Glauber dynamics of the Ising model with mixed couplings on the three-leg tube

Every site of the three-leg tube (each site has 2 leg bonds and 2 rung bonds) has a spin + or −. A configuration's weight has a factor 2 per leg bond with equal spins and 2/3 per rung bond with equal spins. At rate 1 each site is redrawn given the rest. Bound the generator's least nonzero decay rate Δ, for all large periodic systems whose length is a multiple of 6 cells.

All bounds and ranges are rounded outwards (lower limits down, upper ones up). The percentage width comes from the printed bounds.

Dobrushin's bound. A one-site difference between two coupled copies heals at rate 1. It spreads to a neighbour no faster than its influence, the total variation by which it changes that neighbour's law. So Δ ≥ 1 − Σ influence. Throughout, outside neighbours are treated as independent, even if shared or adjacent, which only adds cases. A site's law, as one neighbour (the partner) changes, with one row for each value of its odds:
other neighbours | odds +:− without the partner | P(+) if the partner is +, − | influence
leg bond:
leg +, rung ++ | 8:9 | 16/25, 4/13 | 108/325
leg +, rung +− | 2:1 | 4/5, 1/2 | 3/10
leg +, rung −− | 9:2 | 9/10, 9/13 | 27/130
leg −, rung ++ | 2:9 | 4/13, 1/10 | 27/130
leg −, rung +− | 1:2 | 1/2, 1/5 | 3/10
leg −, rung −− | 9:8 | 9/13, 9/25 | 108/325
rung bond:
leg ++, rung + | 8:3 | 16/25, 4/5 | 4/25
leg ++, rung − | 6:1 | 4/5, 9/10 | 1/10
leg +−, rung + | 2:3 | 4/13, 1/2 | 5/26
leg +−, rung − | 3:2 | 1/2, 9/13 | 5/26
leg −−, rung + | 1:6 | 1/10, 1/5 | 1/10
leg −−, rung − | 3:8 | 1/5, 9/25 | 4/25
Here 1 − (2·108/325 + 2·5/26) is about −0.049, so it fails.

Pairs. Minus the generator is a sum H of projectors hₓ = 1 − (conditional average over site x), which commute unless adjacent, so H² ≥ H + Σ{h,h′} over bonds. Also {h,h′} ≥ −c(h + h′), with c the two sites' maximal correlation given the rest. The largest distinct values:
bond | their odds without each other | joint weights | c²
leg | 8:9, 8:9 | [[64,36], [36,81]] | 3888²/(100·117·100·117) = 11664/105625
rung | 2:3, 2:3 | [[4,9], [9,9]] | 45²/(13·18·13·18) = 25/676
So the largest c on each bond equals the largest influence, and this gains nothing on Dobrushin.

The coefficient of h may depend on the other sites, which h leaves alone. An exact check shows {h,h′} + ah + a′h′ ≥ 0 with these a, listed by the site's odds without its partner, for partner +, −:
leg bond: 8:9 → 0.309, 0.36; 9:2 → 0.366, 0.185; 9:8 → 0.36, 0.309; 2:1 → 0.343, 0.284; 2:9 → 0.185, 0.366; 1:2 → 0.284, 0.343
rung bond: 8:3 → 0.163, 0.159; 6:1 → 0.1, 0.106; 2:3 → 0.2, 0.189; 3:2 → 0.189, 0.2; 3:8 → 0.159, 0.163; 1:6 → 0.106, 0.1
Over its bonds, a site's a add up, for example, to 2·0.309 + 2·0.163 = 0.944 amid leg ++, rung ++; 2·0.343 + 0.159 + 0.1 = 0.945 amid leg ++, rung +−; 0.36 + 0.185 + 2·0.2 = 0.945 amid leg +−, rung ++; 0.284 + 0.284 + 0.189 + 0.189 = 0.946 amid leg +−, rung +−; 0.185 + 0.36 + 2·0.2 = 0.945 amid leg +−, rung −−; 2·0.343 + 0.159 + 0.1 = 0.945 amid leg −−, rung +−; 2·0.309 + 2·0.163 = 0.944 amid leg −−, rung −−. The largest possible sum is 0.946, so Δ ≥ 0.054.

Clusters. A semidefinite program shares the products in H² among the bonds and the connected sets of k sites, so that each set's Σb{h,h′} + Σah is ≥ 0 for every boundary. Then Δ ≥ 1 − Σa, summed over the sets that contain a site.
k | shapes | boundary cases | Δ ≥ (each a constant) | Δ ≥ (each a depends on the neighbours) | unknowns in the latter | seconds
2 | 2 | 42 | fails (≈ −0.049) | 0.0574 | 24 | 0.07
3 | 3 | 259 | 0.176 | 0.241 | 100 | 0.8
4 | 7 | 1645 | 0.210 | 0.246 | 273 | 32
Without the positive products of non-neighbours, k = 4 gives 0.240.

Upper bound. Δ ≤ ⟨H²⟩/⟨H⟩ for any test function. Take Σεₓuₓ, with u = 1, −1 on +, − and ε having phases in multiples of π/3 whose differences have mean cosine 1 on leg bonds and −1/2 on rung bonds (averaging over the pattern's symmetric images gives every such bond that mean). With dₓ = hₓuₓ, the ratio is 1 + 2Σ_bonds Re(ε*ε′)⟨dd′⟩/Σ_sites |ε|²⟨d²⟩. Each average lies between its extremes over all boundary conditions of a surrounding patch:
patch | ⟨d²⟩ | ⟨dd′⟩ leg | ⟨dd′⟩ rung | Δ ≤
8 sites (0.02 s) | 0.657 to 0.796 | −0.231 to −0.176 | 0.102 to 0.128 | 0.430
10 sites (0.02 s) | 0.701 to 0.767 | −0.221 to −0.19 | 0.106 to 0.121 | 0.367
14 sites (0.04 s) | 0.728 to 0.751 | −0.213 to −0.204 | 0.111 to 0.116 | 0.309
20 sites (1 s) | 0.74 to 0.745 | −0.211 to −0.208 | 0.1133 to 0.114 | 0.290
Per cell, the last is 1 + (−6·0.208 − 3·0.1133)/(3·0.745). So 0.246 ≤ Δ ≤ 0.290, a width of 15% of the upper bound.